A heptomino in the magnetic field B = 2.5

· ■ ■ ■ ■ ■
■ ■ · · · ·

These unit squares have the origin at the picture's lower left corner. Bound the lowest eigenvalue λ₁ of the continuum (−i∇ − A)², with curl A = B and hard walls.

Bounds, including that on |A|, are rounded outwards (lower ones down, upper ones up). Percentages come from the printed bounds.

The flux is 2.5×7/2π = 2.79 quanta. Take A = B(0.1x − 0.8y + 0.7, 0.2x − 0.1y − 0.4).

hull corner | A/B | squared
(6, 1) | (0.5, 0.7) | 0.74
(6, 2) | (−0.3, 0.6) | 0.45
(1, 2) | (−0.8, −0.4) | 0.8
(0, 1) | (−0.1, −0.5) | 0.26
(0, 0) | (0.7, −0.4) | 0.65
(2, 0) | (0.9, 0) | 0.81

So |A| ≤ 0.9B, and by the triangle inequality no √λₙ moves faster than 0.9 per unit of B. If the bound so carried for level n exceeds Ritz value n − 1, Lehmann–Goerisch restores tight lower bounds below n. Each step thus spends at least one level. At B = 0, where Lehmann–Goerisch starts the chain from Liu's bound on a higher level, 8.5842 ≤ λ₁ ≤ 8.5855. Each row carries one bound to the next field, checks it against the Ritz value below it, and encloses λ₁ there.

at the old B | new B | carried bound | Ritz | λ₁
λ₁₃ ≥ 38.92 | 0.36 | (√38.92 − 0.324)² ≥ 34.98 | λ₁₂ ≤ 34.72 | 8.588 to 8.591
λ₁₂ ≥ 34.54 | 0.58 | (√34.54 − 0.198)² ≥ 32.25 | λ₁₁ ≤ 31.90 | 8.596 to 8.598
λ₁₁ ≥ 31.71 | 0.8 | (√31.71 − 0.198)² ≥ 29.51 | λ₁₀ ≤ 29.34 | 8.607 to 8.610
λ₁₀ ≥ 29.09 | 0.9 | (√29.09 − 0.09)² ≥ 28.12 | λ₉ ≤ 27.85 | 8.613 to 8.616
λ₉ ≥ 27.80 | 1.36 | (√27.80 − 0.414)² ≥ 23.60 | λ₈ ≤ 23.46 | 8.651 to 8.654
λ₈ ≥ 23.42 | 1.78 | (√23.42 − 0.378)² ≥ 19.90 | λ₇ ≤ 19.73 | 8.700 to 8.703
λ₇ ≥ 19.71 | 2 | (√19.71 − 0.198)² ≥ 17.99 | λ₆ ≤ 17.83 | 8.730 to 8.733
λ₆ ≥ 17.81 | 2.32 | (√17.81 − 0.288)² ≥ 15.46 | λ₅ ≤ 15.38 | 8.780 to 8.784
λ₅ ≥ 15.35 | 2.5 | (√15.35 − 0.162)² ≥ 14.10 | λ₄ ≤ 13.10 | 8.8120 to 8.8154

After 9 steps with 1201 quintic functions (1.9 s), 8.8120 ≤ λ₁ ≤ 8.8154, a width of 1.5% of the magnetic shift, which is about 8.8154 − 8.5842 = 0.2312. Also 10.58 ≤ λ₂ ≤ 10.59 and 11.66 ≤ λ₃ ≤ 11.68. The Landau bound λ₁ ≥ B reaches 28% of λ₁, and the diamagnetic bound, which is the field-free 8.5842, reaches 97%. Uncertified, the field-free state has the position covariance C ≈ [0.2305, 0.1191; 0.1191, 0.1793], so its shift B² det C/tr C ≈ 0.414 in the best linear gauge is 1.79 times the true one.